Partition function of an Ising spin glass on a random cubic graph

Spins σ = ±1 on sites a to l have H = −ΣJσσ′ over 18 bonds.
J = 1: af, ci, cl, dh, ei
J = −1: ah, ai, bd, dk, el, fj
J = 3: be, fl, hk
J = −3: bg, cj, gj, gk
Bound ln Z at kT = 4.

Bounds are rounded outwards (lower ones down, upper ones up), and the gaps between them come from the printed numbers.

As a trial state, keep only the tree ah, ai, bd, be, bg, cj, fj, fl, gj, gk, hk. Correlations multiply along it, with t₁ = tanh(1/4) = 0.2449 and t₃ = tanh(3/4) = 0.6351, so the other bonds' J⟨σσ⟩ are: af via hkgj, t₁²t₃³; ci via jgkha, −t₁²t₃⁴; cl via jf, t₁t₃²; dh via bgk, −t₁t₃³; dk via bg, t₁t₃²; ei via bgkha, t₁²t₃⁴; el via bgjf, t₁t₃⁴. Gibbs–Bogoliubov adds (2t₁t₃² − t₁t₃³ + t₁²t₃³ + t₁t₃⁴)/T to 12 ln 2 + 4 ln cosh(1/4) + 7 ln cosh(3/4), so ln Z ≥ 10.296. Retuning the tree's correlations gives 10.314, with fj moving most, to −0.41.

If a random tree contains each bond with probability ρ, then H is the mean of tree models with couplings J/ρ, and convexity bounds ln Z from above. With the two trees
ah, ai, bd, be, bg, ci, cl, fj, gj, gk, hk
af, be, bg, cj, dh, dk, ei, el, fl, gj, gk
equally likely, ln Z ≤ 12 ln 2 + (11/2) ln cosh(1/2) + 4 ln cosh(3/4) + (3/2) ln cosh(3/2) ≤ 11.295. Weighting all spanning trees by Π|J| makes ρ = |J| times the effective resistance: it runs from about 0.42 on dk to about 0.80 on be. The unrounded values give 11.201.

Any n sites can hold Σρ ≤ n − 1, and within that limit the best ρ evens out |J|/ρ. Taking the densest part each time, and then contracting it, gives the bonds among b, c, d, e, f, g, h, j, k, l, with Σ|J| = 27 for nine tree bonds; then af, ah, ai, ci, ei, with Σ|J| = 5 for two tree bonds. So ln Z ≤ 12 ln 2 + 9 ln cosh(3/4) + 2 ln cosh(5/8) ≤ 11.010, whatever the signs.

Splitting Z by the relative signs of some spins merges them into one, which feels the sum of their fields. Each line bounds one branch's ln Z with its own best ρ, after any constant ΣJσσ′/T among the merged spins.
h = k: field −a − 3g; 3/4 + 11 ln 2 + 7 ln cosh(3/4) + 2 ln cosh(5/8) + ln cosh(1/4) ≤ 10.5810
h = −k: field −a + 2d + 3g; −3/4 + 11 ln 2 + 8 ln cosh(3/4) + 2 ln cosh(5/8) ≤ 9.3084
h = k = b: field −a − d + 3e − 6g; 3/4 + 10 ln 2 + ln cosh(3/2) + 5 ln cosh(3/4) + 2 ln cosh(5/8) + ln cosh(1/4) ≤ 10.227
h = k = −b: field −a + d − 3e; 3/4 + 10 ln 2 + 4 ln cosh(3/4) + 4 ln cosh(1/2) + ln cosh(1/4) ≤ 9.226
h = −k = b: field −a + d + 3e; −3/4 + 10 ln 2 + 4 ln cosh(3/4) + 4 ln cosh(1/2) + ln cosh(1/4) ≤ 7.726
h = −k = −b: field −a + 3d − 3e + 6g; −3/4 + 10 ln 2 + ln cosh(3/2) + 6 ln cosh(3/4) + 2 ln cosh(5/8) ≤ 8.955
The table sums Z over these branches and those of further splits, giving each its own retuned tree for the lower bound. The spins are picked greedily for the upper bound, in an untimed search. Gaps are relative to ln Z − 12 ln 2, which by enumeration is 2.151.
spins merged | ln Z ≥ | ln Z ≤ | gap | time
hk | 10.321 | 10.828 | 24% | 0.1 s
hkb | 10.349 | 10.775 | 20% | 0.2 s
hkbi | 10.394 | 10.746 | 16% | 0.3 s
hkbij | 10.416 | 10.639 | 10% | 0.5 s
hkbijl | 10.461 | 10.521 | 2.8% | 0.5 s
hkbijla | 10.468 | 10.469 | 0.046% | 0.1 s

Of one ring of 3 bonds, that one is frustrated; of three rings of 4 bonds, ciel is frustrated. Enumeration gives the levels −28 (×2), −26 (×4), −24 (×4), −22 (×10), … and ln Z = 10.469. Bethe's choice ρ = 1 gives 10.466, which the bounds already show to be too low. At other temperatures, without branching, ln Z is bounded as follows.
T | tree ≥ | exact | reweighted ≤
16 | 8.44 | 8.46 | 8.50
8 | 8.83 | 8.88 | 9.04
2 | 15.61 | 15.73 | 17.29
1 | 28.96 | 28.97 | 32.73